# Aronszajn's intermediate Hamiltonians, which keep a few squares of a positive perturbation: one C=C bond and one lone pair of acrylamide with its H6–C1–C2–C3 dihedral at 0°

Acrylamide (C₃H₅NO, SMILES C=CC(N)=O, with its heavy atoms numbered from the left), with its H6–C1–C2–C3 dihedral at 0°. Bond lengths in Å: C1–C2 1.32. We keep 6 electrons in 5 localized RHF/6-31G orbitals, and freeze the other 32. Filled in the mean field: 1 = σ(C1–C2), 2 = p(N), 3 = π(C1–C2). Empty: 4 = π*(C1–C2), 5 = σ*(C1–C2). The exchange integrals (pq|pq) listed below are rounded up, to keep the repulsion positive.

H = Σ h_pq E_pq + ½ Σ (pq|rs) (E_pq E_rs − δ_qr E_ps), where E_pq = a†_p↑ a_q↑ + a†_p↓ a_q↓. It is defined by these rounded integrals, in units of 5 millihartree, with h_pq = h_qp and (pq|rs) = (qp|rs) = (rs|pq). Any others are zero.
h11 = −596, h22 = −361, h33 = −437, h44 = −385, h55 = −332, h15 = 13, h23 = −2, h24 = 3, h34 = 18
(11|11) = 152, (11|22) = 36, (11|33) = 101, (11|44) = 104, (11|55) = 137, (22|22) = 119, (22|33) = 38, (22|44) = 37, (22|55) = 37, (33|33) = 88, (33|44) = 91, (33|55) = 98, (44|44) = 100, (44|55) = 105, (55|55) = 133
(12|12) = 1, (13|13) = 13, (14|14) = 5, (15|15) = 29, (23|23) = 1, (24|24) = 1, (34|34) = 27, (35|35) = 6, (45|45) = 9
(11|15) = −1, (11|23) = −3, (11|24) = −3, (22|15) = −4, (22|23) = 2, (22|24) = 6, (22|34) = −7, (33|15) = −3, (33|23) = −2, (33|24) = −2, (33|34) = −4, (44|15) = 2, (44|23) = −2, (44|24) = −3, (44|34) = 2, (55|15) = −1, (55|23) = −3, (55|24) = −3, (55|34) = −1
(12|13) = −1, (12|45) = −1, (13|35) = −1, (13|45) = 9, (14|35) = 5, (14|45) = 1, (15|23) = −1, (15|24) = −1, (15|34) = 21, (23|34) = −2, (24|34) = −2

Proved bounds are rounded outwards, and the gaps between them come from the printed numbers. Means, estimates and other approximate numbers below are rounded one at a time, so a list of them can miss its exact total in the last digit, and one that shows as zero may just be small.

Let E be the lowest energy of 6 electrons in a singlet. The plan is to write H = B + V, where B's spectrum is known and V is positive, and then to keep just enough of V. We use the whole space to decide what to keep. But the proof needs V's action on only a few states, so it also works when there are infinitely many, provided that B has only finitely many levels, and no continuum, below E. Write n1 = E_11, T12 = E_12 + E_21 and so on.

## A trial state

H is small enough to diagonalize numerically, so we use the ground state and its energy to choose a short trial state, allowing up to nine configurations and 30 determinants in all. For an upper bound, mix these configurations, where |2↑↓20⟩ means a†_1↑ a†_1↓ a†_2↑ a†_3↓ a†_4↑ a†_4↓ acting on the vacuum, and so on:
φ1 = |22200⟩
φ2 = |22020⟩
φ3 = |↑2↑↓↓⟩ − 2|↑2↓↑↓⟩ + |↑2↓↓↑⟩ + |↓2↑↑↓⟩ − 2|↓2↑↓↑⟩ + |↓2↓↑↑⟩
φ4 = |02202⟩
φ5 = |02022⟩
φ6 = |2↑↓20⟩ − |2↓↑20⟩
φ7 = |22002⟩
φ8 = |02220⟩
φ9 = |22↑↓0⟩ − |22↓↑0⟩
The determinant |22200⟩ has the energy −2·596 − 2·361 − 2·437 + 152 + 119 + 88 + 4·36 + 4·101 + 4·38 − 2·1 − 2·13 − 2·1 = −1759. By the Slater–Condon rules, the lower triangle of ⟨φi|H + 1759|φj⟩ is
φ1: 0
φ2: 27, 140
φ3: 126, 72, 4356
φ4: 29, 0, 72, 517
φ5: 0, 29, 126, 27, 651
φ6: 4, −14, 0, 0, 0, 368
φ7: 6, 9, −54, 13, 5, 0, 365
φ8: 5, 13, −54, 9, 6, 2, 0, 306
φ9: 0, 12, 24, 0, 0, −4, 0, 0, 188
Take ψ = 200 φ1 − 34 φ2 − 5 φ3 − 10 φ4 + 3 φ5 − 3 φ6 − 3 φ7 − 2 φ8 + 3 φ9. Then ⟨ψ|H + 1759|ψ⟩ = −397070 and ⟨ψ|ψ⟩ = 41614, so E ≤ −1759 − 397070/41614 ≤ −1768.54.

## Choosing the solvable part

Taking V to be the whole repulsion would leave a lowest energy of about −2838, which is far too low. So put only the repulsion of the density's fluctuation into V. That is ½ Σ (pq|rs) δE_pq δE_rs, with each δE measured from its mean in φ1, and an exact Cholesky factorization shows that it is a sum of squares. What it leaves of H is
−1418 − 118 n1 − 36 n2 − 50.5 n3 + 8 n4 + 123.5 n5 − 2 T15 − 6.5 T23 + 4.5 T24 − 3 T34
Squaring a_p ± a_q and its adjoint bounds each ±T_pq by n_p + n_q, by 4 − n_p − n_q, and so by 2. Use the first if φ1 has fewer than two electrons in p and q, the second if it has more, and otherwise 2. Putting those squares into V too leaves
B = −1463 − 118 n1 − 29.5 n2 − 44 n3 + 8 n4 + 123.5 n5

From here on, measure energies from −1759, so that the upper bound from ψ is −9.54. With the occupations written in a row, the lowest of B's 50 singlet levels are
−87 for 22200, −49.5 for 21210, −35 for 22110, −12 for 20220, 2.5 for 21120, 17 for 22020, 39 for 12210
Each square that we keep will have rank one, so adding it to B can lift only one level past a given energy. So a tight bound needs a square for each level of B below E. If no level lies between E and the energy of ψ, that is four squares.

## Keeping one square

Since V = H − B is positive, the Cauchy–Schwarz inequality gives V ≥ V|ψ⟩⟨ψ|V/⟨ψ|V|ψ⟩. More generally, for several states u,
V ≥ Σ V|u_j⟩ (S⁻¹)_jk ⟨u_k|V, with S_jk = ⟨u_j|V|u_k⟩,
because the difference is (1 − R)† V (1 − R), for R = Σ |u_j⟩ (S⁻¹)_jk ⟨u_k|V. Call B plus the right-hand side H′. It acts on each u just as H does, so it is best to start with a good trial state.
For the normalized ψ, V has a mean of about 71.0, and Vψ has a length of about 81.8, with 87% of its weight on 22200, 6.5% on 02202 and 5.4% on 12111, leaving out any smaller parts.

The lowest levels of H′ are now about −49.52, −35.02 and −12.43. In its lowest state, the part of V that has been left out has a mean of about 156.35.

## The second square

Let w be the lowest state of H′, normalized, and V′ the part of V that is left out. Adding a state χ to the u raises the energy of w by ⟨χ|V′|w⟩²/⟨χ|V′|χ⟩, but the lowest level can't rise past the present second one. For each new square, we evaluate that formula for every configuration of up to six determinants that the u don't already span. The leading candidates are those in the top three, either by that formula or by their weight in w. Here are the leading candidates out of 50 configurations, with computed values.

|22200⟩: weight 0.001 in w, raises its energy by 0.00, new lowest level −49.51
|22020⟩: weight 0.000 in w, raises its energy by 0.04, new lowest level −49.50
|2↑2↓0⟩ − |2↓2↑0⟩: weight 0.999 in w, raises its energy by 156.35, new lowest level −35.04
2|↑↑↓2↓⟩ − |↑↓↑2↓⟩ − |↑↓↓2↑⟩ − |↓↑↑2↓⟩ − |↓↑↓2↑⟩ + 2|↓↓↑2↑⟩: weight 0.000 in w, raises its energy by 3.11, new lowest level −47.74
|0↑2↓2⟩ − |0↓2↑2⟩: weight 0.000 in w, raises its energy by 4.53, new lowest level −46.29

Take χ1 = |2↑2↓0⟩ − |2↓2↑0⟩. For the normalized χ1, V has a mean of about 156.5, and Vχ1 has a length of about 162.4, with 93% of its weight on 21210, 3.2% on 01212 and 2.7% on 11121, leaving out any smaller parts.

The lowest levels of H′ are now about −35.04, −12.73 and −9.13. In its lowest state, the part of V that has been left out has a mean of about 128.63.

## The third square

|22200⟩: weight 0.001 in w, raises its energy by 0.21, new lowest level −34.97
|22↑↓0⟩ − |22↓↑0⟩: weight 0.998 in w, raises its energy by 128.63, new lowest level −12.73
|22020⟩: weight 0.000 in w, raises its energy by 0.51, new lowest level −34.89
|↑220↓⟩ − |↓220↑⟩: weight 0.000 in w, raises its energy by 8.55, new lowest level −30.11
|↑202↓⟩ − |↓202↑⟩: weight 0.000 in w, raises its energy by 8.51, new lowest level −29.77

Take χ2 = |22↑↓0⟩ − |22↓↑0⟩. For the normalized χ2, V has a mean of about 129.0, and Vχ2 has a length of about 141.7, with 83% of its weight on 22110, 6.8% on 12021, 5.4% on 12201 and 4.2% on 02112, leaving out any smaller parts.

The lowest levels of H′ are now about −12.73, −9.14 and 2.28. In its lowest state, the part of V that has been left out has a mean of about 314.64.

## The fourth square

|22200⟩: weight 0.130 in w, raises its energy by 0.01, new lowest level −12.73
|22020⟩: weight 0.003 in w, raises its energy by 0.00, new lowest level −12.73
|2↑↓20⟩ − |2↓↑20⟩: weight 0.001 in w, raises its energy by 0.68, new lowest level −12.68
|20220⟩: weight 0.856 in w, raises its energy by 314.54, new lowest level −9.64
|00222⟩: weight 0.000 in w, raises its energy by 1.84, new lowest level −11.78

Take χ3 = |20220⟩. For the normalized χ3, V has a mean of about 369.0, and Vχ3 has a length of about 371.1, with 99% of its weight on 20220, leaving out any smaller parts.

The lowest levels of H′ are now about −9.64, 2.22 and 17.72. In its lowest state, the part of V that has been left out has a mean of about 0.36.
The lowest level is now within about 12% of the upper bound, which is our rule for stopping.

## Proving the bound

Completing squares in two different orders shows that the number of levels of H′ below L is the number of levels of B below L, less the number of negative eigenvalues of the Weinstein–Aronszajn matrix
W_jk = S_jk + ⟨u_j|V (B − L)⁻¹ V|u_k⟩.
Take L = −9.64, which has four levels of B below it. With the states as written, and not normalized, the lower triangle of W is about
ψ: −25296
χ1: 204, −1002
χ2: −633, −75.9, −1022
χ3: −35985, 2565, 6.06, −57307
Gaussian elimination in exact arithmetic, on the unrounded matrix, gives pivots of about −25296, −1001, −1000 and −421, of which four are negative. So H′ has no level below L, and E ≥ −1759 − 9.64 = −1768.64.

## Result

So −1768.64 ≤ E ≤ −1768.54 is proved for this Hamiltonian. The window is 0.10 wide (about 0.50 millihartree), against the 9.54 by which the upper bound lies below the mean-field determinant. Diagonalizing in floating point gives E ≈ −1768.59, which isn't part of the proof.

# The same method for one C=C bond and one lone pair of acrylamide with its H6–C1–C2–C3 dihedral at 88°

Acrylamide (C₃H₅NO, SMILES C=CC(N)=O, with its heavy atoms numbered from the left), turned about its C1–C2 bond so that the dihedral H6–C1–C2–C3 is 88° (from 0°). Bond lengths in Å: C1–C2 1.32. We keep 6 electrons in 5 localized RHF/6-31G orbitals, and freeze the other 32. Filled in the mean field: 1 = σ(C1–C2), 2 = p(N), 3 = π(C1–C2). Empty: 4 = π*(C1–C2), 5 = σ*(C1–C2). The exchange integrals (pq|pq) listed below are rounded up, to keep the repulsion positive.

H = Σ h_pq E_pq + ½ Σ (pq|rs) (E_pq E_rs − δ_qr E_ps), where E_pq = a†_p↑ a_q↑ + a†_p↓ a_q↓. It is defined by these rounded integrals, in units of 10 millihartree, with h_pq = h_qp and (pq|rs) = (qp|rs) = (rs|pq). Any others are zero.
h11 = −297, h22 = −182, h33 = −213, h44 = −195, h55 = −165, h13 = −1, h15 = 9, h23 = −2, h24 = 1, h34 = 9, h45 = −1
(11|11) = 76, (11|22) = 18, (11|33) = 49, (11|44) = 52, (11|55) = 68, (22|22) = 60, (22|33) = 20, (22|44) = 18, (22|55) = 19, (33|33) = 43, (33|44) = 43, (33|55) = 48, (44|44) = 50, (44|55) = 52, (55|55) = 67
(13|13) = 5, (14|14) = 4, (15|15) = 15, (23|23) = 1, (24|24) = 1, (34|34) = 12, (35|35) = 3, (45|45) = 4
(11|23) = −2, (11|24) = −1, (11|34) = 1, (22|15) = −2, (22|23) = 1, (22|24) = 3, (22|34) = −3, (33|15) = −3, (33|23) = −1, (33|24) = −1, (33|34) = −4, (44|15) = 3, (44|23) = −2, (44|24) = −2, (44|34) = 4, (55|15) = −1, (55|23) = −2, (55|24) = −1
(13|35) = −1, (13|45) = 4, (14|35) = 3, (14|45) = 1, (15|24) = −1, (15|34) = 10, (23|34) = −1, (24|34) = −1

Let E be the lowest energy of 6 electrons in a singlet.

## A trial state

H is small enough to diagonalize numerically, so we use the ground state and its energy to choose a short trial state, allowing up to nine configurations and 30 determinants in all. For an upper bound, mix these configurations, where |2↑↓20⟩ means a†_1↑ a†_1↓ a†_2↑ a†_3↓ a†_4↑ a†_4↓ acting on the vacuum, and so on:
φ1 = |22200⟩
φ2 = |22020⟩
φ3 = |↑2↑↓↓⟩ − 2|↑2↓↑↓⟩ + |↑2↓↓↑⟩ + |↓2↑↑↓⟩ − 2|↓2↑↓↑⟩ + |↓2↓↑↑⟩
φ4 = |02202⟩
φ5 = |2↑↓20⟩ − |2↓↑20⟩
φ6 = |22↑↓0⟩ − |22↓↑0⟩
φ7 = |02022⟩
φ8 = |02220⟩
φ9 = |2↑2↓0⟩ − |2↓2↑0⟩
The determinant |22200⟩ has the energy −2·297 − 2·182 − 2·213 + 76 + 60 + 43 + 4·18 + 4·49 + 4·20 − 2·5 − 2·1 = −869. By the Slater–Condon rules, the lower triangle of ⟨φi|H + 869|φj⟩ is
φ1: 0
φ2: 12, 49
φ3: 60, 36, 1992
φ4: 15, 0, 36, 259
φ5: 2, −16, 6, 0, 150
φ6: 2, 18, 36, 0, −2, 66
φ7: 0, 15, 60, 12, 0, 0, 308
φ8: 4, 5, −24, 4, 0, 0, 3, 138
φ9: 2, 2, 0, 0, −16, 12, 0, 0, 90
Take ψ = 200 φ1 − 46 φ2 − 5 φ3 − 11 φ4 − 7 φ5 + 9 φ6 + 4 φ7 − 5 φ8 − 5 φ9. Then ⟨ψ|H + 869|ψ⟩ = −225145 and ⟨ψ|ψ⟩ = 42888, so E ≤ −869 − 225145/42888 ≤ −874.24.

## Choosing the solvable part

Taking V to be the whole repulsion would leave a lowest energy of about −1412, which is far too low. So put only the repulsion of the density's fluctuation into V. That is ½ Σ (pq|rs) δE_pq δE_rs, with each δE measured from its mean in φ1, and an exact Cholesky factorization shows that it is a sum of squares. What it leaves of H is
−706 − 61 n1 − 17 n2 − 21 n3 − 4.5 n4 + 60.5 n5 − T13 − 0.5 T15 − 5.5 T23 + 3 T24 − 3 T34 − T45
Squaring a_p ± a_q and its adjoint bounds each ±T_pq by n_p + n_q, by 4 − n_p − n_q, and so by 2. Use the first if φ1 has fewer than two electrons in p and q, the second if it has more, and otherwise 2. Putting those squares into V too leaves
B = −745 − 60 n1 − 11.5 n2 − 14.5 n3 − 5.5 n4 + 59.5 n5

From here on, measure energies from −869, so that the upper bound from ψ is −5.24. With the occupations written in a row, the lowest of B's 50 singlet levels are
−48 for 22200, −42 for 21210, −39 for 22110, −36 for 20220, −33 for 21120, −30 for 22020, 6.5 for 12210, 12.5 for 11220, 15.5 for 12120
Each square that we keep will have rank one, so adding it to B can lift only one level past a given energy. So a tight bound needs a square for each level of B below E. If no level lies between E and the energy of ψ, that is six squares.

## Keeping one square

For the normalized ψ, V has a mean of about 40.1, and Vψ has a length of about 44.1, with 88% of its weight on 22200, 5.3% on 02202 and 3.0% on 12111, leaving out any smaller parts.

The lowest levels of H′ are now about −42.01, −39.03 and −36.03. In its lowest state, the part of V that has been left out has a mean of about 87.02.

## The second square

Here are the leading candidates out of 50 configurations, with computed values.

|22200⟩: weight 0.001 in w, raises its energy by 1.50, new lowest level −41.79
|22↑↓0⟩ − |22↓↑0⟩: weight 0.000 in w, raises its energy by 0.47, new lowest level −41.99
|2↑2↓0⟩ − |2↓2↑0⟩: weight 0.999 in w, raises its energy by 87.01, new lowest level −39.05
|0↑2↓2⟩ − |0↓2↑2⟩: weight 0.000 in w, raises its energy by 2.14, new lowest level −40.54

Take χ1 = |2↑2↓0⟩ − |2↓2↑0⟩. For the normalized χ1, V has a mean of about 87.0, and Vχ1 has a length of about 90.3, with 93% of its weight on 21210, 2.8% on 01212 and 1.9% on 11121, leaving out any smaller parts.

The lowest levels of H′ are now about −39.05, −36.05 and −33.10. In its lowest state, the part of V that has been left out has a mean of about 70.73.

## The third square

|22200⟩: weight 0.005 in w, raises its energy by 0.46, new lowest level −39.00
|22↑↓0⟩ − |22↓↑0⟩: weight 0.990 in w, raises its energy by 70.66, new lowest level −36.05
|22020⟩: weight 0.000 in w, raises its energy by 1.55, new lowest level −38.91
|↑220↓⟩ − |↓220↑⟩: weight 0.000 in w, raises its energy by 3.72, new lowest level −36.83
|↑202↓⟩ − |↓202↑⟩: weight 0.000 in w, raises its energy by 2.79, new lowest level −37.74

Take χ2 = |22↑↓0⟩ − |22↓↑0⟩. For the normalized χ2, V has a mean of about 72.0, and Vχ2 has a length of about 78.8, with 83% of its weight on 22110, 4.7% on 12021, 4.1% on 12201 and 3.6% on 02112, leaving out any smaller parts.

The lowest levels of H′ are now about −36.05, −33.11 and −30.86. In its lowest state, the part of V that has been left out has a mean of about 195.82.

## The fourth square

|22200⟩: weight 0.003 in w, raises its energy by 0.20, new lowest level −36.04
|22020⟩: weight 0.000 in w, raises its energy by 0.01, new lowest level −36.05
|2↑↓20⟩ − |2↓↑20⟩: weight 0.000 in w, raises its energy by 1.79, new lowest level −36.01
|20220⟩: weight 0.992 in w, raises its energy by 195.75, new lowest level −33.13
|00222⟩: weight 0.000 in w, raises its energy by 1.04, new lowest level −35.51

Take χ3 = |20220⟩. For the normalized χ3, V has a mean of about 198.0, and Vχ3 has a length of about 199.6, with 98% of its weight on 20220, leaving out any smaller parts.

The lowest levels of H′ are now about −33.13, −30.87 and −5.49. In its lowest state, the part of V that has been left out has a mean of about 103.76.

## The fifth square

|22200⟩: weight 0.002 in w, raises its energy by 2.45, new lowest level −33.04
|22020⟩: weight 0.001 in w, raises its energy by 0.81, new lowest level −33.10
|2↑↓20⟩ − |2↓↑20⟩: weight 0.980 in w, raises its energy by 103.62, new lowest level −30.91
|0↑↓22⟩ − |0↓↑22⟩: weight 0.000 in w, raises its energy by 1.76, new lowest level −32.00

Take χ4 = |2↑↓20⟩ − |2↓↑20⟩. For the normalized χ4, V has a mean of about 108.0, and Vχ4 has a length of about 112.4, with 92% of its weight on 21120, 1.8% on 01122 and 1.6% on 20220, leaving out any smaller parts.

The lowest levels of H′ are now about −30.91, −5.50 and 6.47. In its lowest state, the part of V that has been left out has a mean of about 75.37.

## The sixth square

|22200⟩: weight 0.053 in w, raises its energy by 63.83, new lowest level −5.50
|22020⟩: weight 0.899 in w, raises its energy by 75.34, new lowest level −5.50
2|↑2↑↓↓⟩ − |↑2↓↑↓⟩ − |↑2↓↓↑⟩ − |↓2↑↑↓⟩ − |↓2↑↓↑⟩ + 2|↓2↓↑↑⟩: weight 0.000 in w, raises its energy by 3.98, new lowest level −28.73
|↑202↓⟩ − |↓202↑⟩: weight 0.000 in w, raises its energy by 1.35, new lowest level −30.18

Take χ5 = |22020⟩. For the normalized χ5, V has a mean of about 79.0, and Vχ5 has a length of about 86.3, with 84% of its weight on 22020, 4.1% on 12111, 3.0% on 02022 and 2.7% on 12021, leaving out any smaller parts.

The lowest levels of H′ are now about −5.50, 6.46 and 12.49. In its lowest state, the part of V that has been left out has a mean of about 0.21.
The lowest level is now within about 12% of the upper bound, which is our rule for stopping.

## Proving the bound

Take L = −5.5, which has six levels of B below it. With the states as written, and not normalized, the lower triangle of W is about
ψ: −4716
χ1: −31.6, −243
χ2: −144, −45.7, −164
χ3: −2141, 56.4, −0.194, −1092
χ4: 105, 76.1, 25.1, 188, −649
χ5: −156, −17.4, −75.0, −14.6, 99.9, −181
Gaussian elimination in exact arithmetic, on the unrounded matrix, gives pivots of about −4716, −243, −152, −81, −291 and −63, of which six are negative. So H′ has no level below L, and E ≥ −869 − 5.5 = −874.5.

## Result

So −874.50 ≤ E ≤ −874.24 is proved for this Hamiltonian. The window is 0.26 wide (about 2.6 millihartree), against the 5.24 by which the upper bound lies below the mean-field determinant. Diagonalizing in floating point gives E ≈ −874.39, which isn't part of the proof.